Ground-state conditions on ⟨Z⟩ for the spin-1/2 anisotropic XY model in a field on a modulated square lattice, J = (−0.8, 1), η = 0.25, h = 1.5

Spins 1/2 with Pauli matrices X, Y, Z sit on an infinite square lattice with a periodic pattern of couplings. Its 2D cell has three sites (A1, A2, B), and A2(−1,0) is A2 shifted by (−1,0) cells. Each cell's six bonds form two symmetry classes:
class 1, J₁ = −0.8: A1–A2, A1–A2(−1,0) (making chains)
class 2, J₂ = 1: A1–B(0,1), A1–B(−1,1), A2–B, A2–B(1,0) (making one-dimensional strands)
H = Σ J (XᵢXⱼ + η YᵢYⱼ) − h Σ Zᵢ counts each bond once, with η = 0.25 and h = 1.5. Bound m(A), the mean of ⟨Z⟩ over the A sites, from both sides, for every periodic state that has the least energy per site, e.

Bounds and ranges are rounded outwards (lower ends down, upper ends up). Widths and percentages come from the printed numbers.

Let x₁, x₂ be the means of ⟨XX⟩ over each class, y₁, y₂ those of ⟨YY⟩ over each class and m(A), m(B) those of ⟨Z⟩ over each letter's sites. Then e = −(8/15)x₁ + (4/3)x₂ − (2/15)y₁ + (1/3)y₂ − m(A) − 0.5 m(B). A ground state is stationary, ⟨[H, O]⟩ = 0 for any local O. It is also stable, ⟨P†[H, P]⟩ ≥ 0, as no local operator P can lower its energy (Bratteli–Kishimoto–Robinson). Both conditions are linear in the state, so they survive averaging over symmetries.

Call A1 site 0 and its neighbours A2, A2(−1,0), B(0,1), B(−1,1) sites 1 to 4. Then
  [H, X₀]/2i = −1.5 Y₀ + 0.2 Z₀Y₁ + 0.2 Z₀Y₂ − 0.25 Z₀Y₃ − 0.25 Z₀Y₄
  [H, Y₀]/2i = 1.5 X₀ − 0.8 Z₀X₁ − 0.8 Z₀X₂ + Z₀X₃ + Z₀X₄
For P = aX₀ + ibY₀, stability reads a²(1.5 m(A) + 0.4 y₁ − 0.5 y₂) + 2ab(−1.5) + b²(1.5 m(A) + 1.6 x₁ − 2x₂) ≥ 0 for all real a and b. In particular a = ±b gives 3m(A) + 0.4 y₁ − 0.5 y₂ + 1.6 x₁ − 2x₂ − 3 ≥ 0 and 3m(A) + 0.4 y₁ − 0.5 y₂ + 1.6 x₁ − 2x₂ + 3 ≥ 0.
Stationarity of Y₀X₁, with equivalent strings merged and A1(1,0) as site 5, B as site 6 and B(1,0) as site 7, is
  −0.6 m(A) + 1.5 x₁ − 1.5 y₁ + 0.2 ⟨Y₀Z₁Y₅⟩ − 0.25 ⟨Y₀Z₁Y₆⟩ − 0.25 ⟨Y₀Z₁Y₇⟩ − 0.8 ⟨Z₀X₁X₂⟩ + ⟨Z₀X₁X₃⟩ + ⟨Z₀X₁X₄⟩ = 0.

Any state bounds e from above. These repeat a unit along the given cell vectors, perhaps with commuting or disjoint gates on top, so that interval arithmetic can evaluate them on the infinite lattice.
optimized unit | repeated by | e ≤
three unentangled spins | (1,0) (0,1) | −2.1685
three spins with 6 commuting gates exp(−iθSᶻSᶻ), one a bond, in local axes | (1,0) (0,1) | −2.1698
one 15-site cluster | (3,−1) (2,1) | −2.1695
one 15-site cluster joined by three 4-site and one 3-site gate | (3,−1) (2,1) | −2.1698

The matrix ⟨P†Q⟩ over any list of operators is positive semidefinite in every state. A ground state averaged over symmetries keeps its energy, so entries can be equated under translations and 4 point operations, and many vanish or coincide by spin symmetries and time reversal. Optimizing over the remaining entries, or moments, is a semidefinite program, whose dual certificate is verified in interval arithmetic. Lists are centred on A1 and B, with 1 included, and reach is the sum of an operator's sites' distances from the centre, in bonds. This positivity uses X, Y, Z to reach 2 (39+39); H's own bond strings to reach 1 (8+8); other Pauli strings on bonds to reach 1 (28+28); products of spins two steps apart to reach 2 (126+126). Stability uses X, Y, Z to reach 1 (15+15); bond strings to reach 1 (36+36). The equations come from those short products O of two listed operators whose commutator needs no new moment. Each row minimizes and maximizes m(A), and also e where no trial energy is assumed.
row | constraints | moments | equations | m(A) | width, of the possible 2 | e | seconds for m(A)
1 | positivity, and e at most the unentangled state's | 1053 | 0 | 0.354 to 0.460 | 5.3% | ≥ −2.1723 | 4
2 | positivity, and e at most the best trial state's | 1053 | 0 | 0.364 to 0.450 | 4.3% | ≥ −2.1723 | 4
3 | positivity and stationarity, with no trial state | 1053 | 38 | −0.946 to 0.946 | 95% | −2.1722 to 2.1722 | 2
4 | row 3, and stability for P on one site | 1053 | 38 | 0.339 to 0.920 | 29% | −2.1722 to −1.5152 | 4
5 | row 3, and stability for sums of one-site operators | 1053 | 38 | 0.379 to 0.908 | 26% | −2.1722 to −1.5849 | 3
6 | row 5, with bond strings in those sums | 1053 | 38 | 0.395 to 0.890 | 25% | −2.1722 to −1.6292 | 4
7 | row 6 without stationarity | 1053 | 0 | 0.382 to 0.906 | 26% | −2.1723 to −1.6130 | 3
8 | row 6, and e at most the best trial state's | 1053 | 38 | 0.401 to 0.415 | 0.70% | ≥ −2.1722 | 4
9 | row 8 with longer lists | 2590 | 151 | 0.403 to 0.413 | 0.50% | ≥ −2.1709 | 43

Row 9 takes H's own bond strings to reach 3 (32+32); three-spin products to reach 2 (162+162) for positivity and X, Y, Z to reach 2 (39+39) for stability. The trial energy alone (row 2) leaves a window of 0.086, stability and stationarity alone (row 6) leave 0.495, and together (row 8) they leave 0.014. With no wavefunction at all, the conditions prove e ≤ −1.6292, which is weaker than even the unentangled state.

The rows' certificates aren't printed. Row 9 gives the best lower bound on e, and a trial state the best upper one. So −2.1709 ≤ e ≤ −2.1698. Diagonalizing 12 sites with periods (2,0) (1,−2) gives an uncertified −2.1700.
The result is 0.403 ≤ m(A) ≤ 0.413, from row 9. The unentangled state has 0.413, and the best trial state has 0.408. Row 8 also bounds other symmetry-averaged means:
mean | proved range
x₁ | 0.822 to 0.834
x₂ | −0.846 to −0.836
y₁ | 0.006 to 0.033
XX on A1–B (2 steps apart) | −0.849 to −0.835
XX on A1–A1(1,0) (2 steps apart) | 0.823 to 0.836
XX on A1–A1(0,1) (3 steps apart) | 0.817 to 0.839

At other fields, row 6 needs no trial state to give:
h | m(A) | e | width of e's range, relative to its lower end
0.5 | −0.143 to 0.774 | −1.9100 to −0.5875 | 69%
1 | 0.225 to 0.853 | −2.0072 to −1.1082 | 45%
2 | 0.544 to 0.927 | −2.4055 to −2.1105 | 12%
2.5 | 0.702 to 0.953 | −2.7263 to −2.5947 | 4.8%
3.5 | 0.946 to 0.977 | −3.5926 to −3.5744 | 0.51%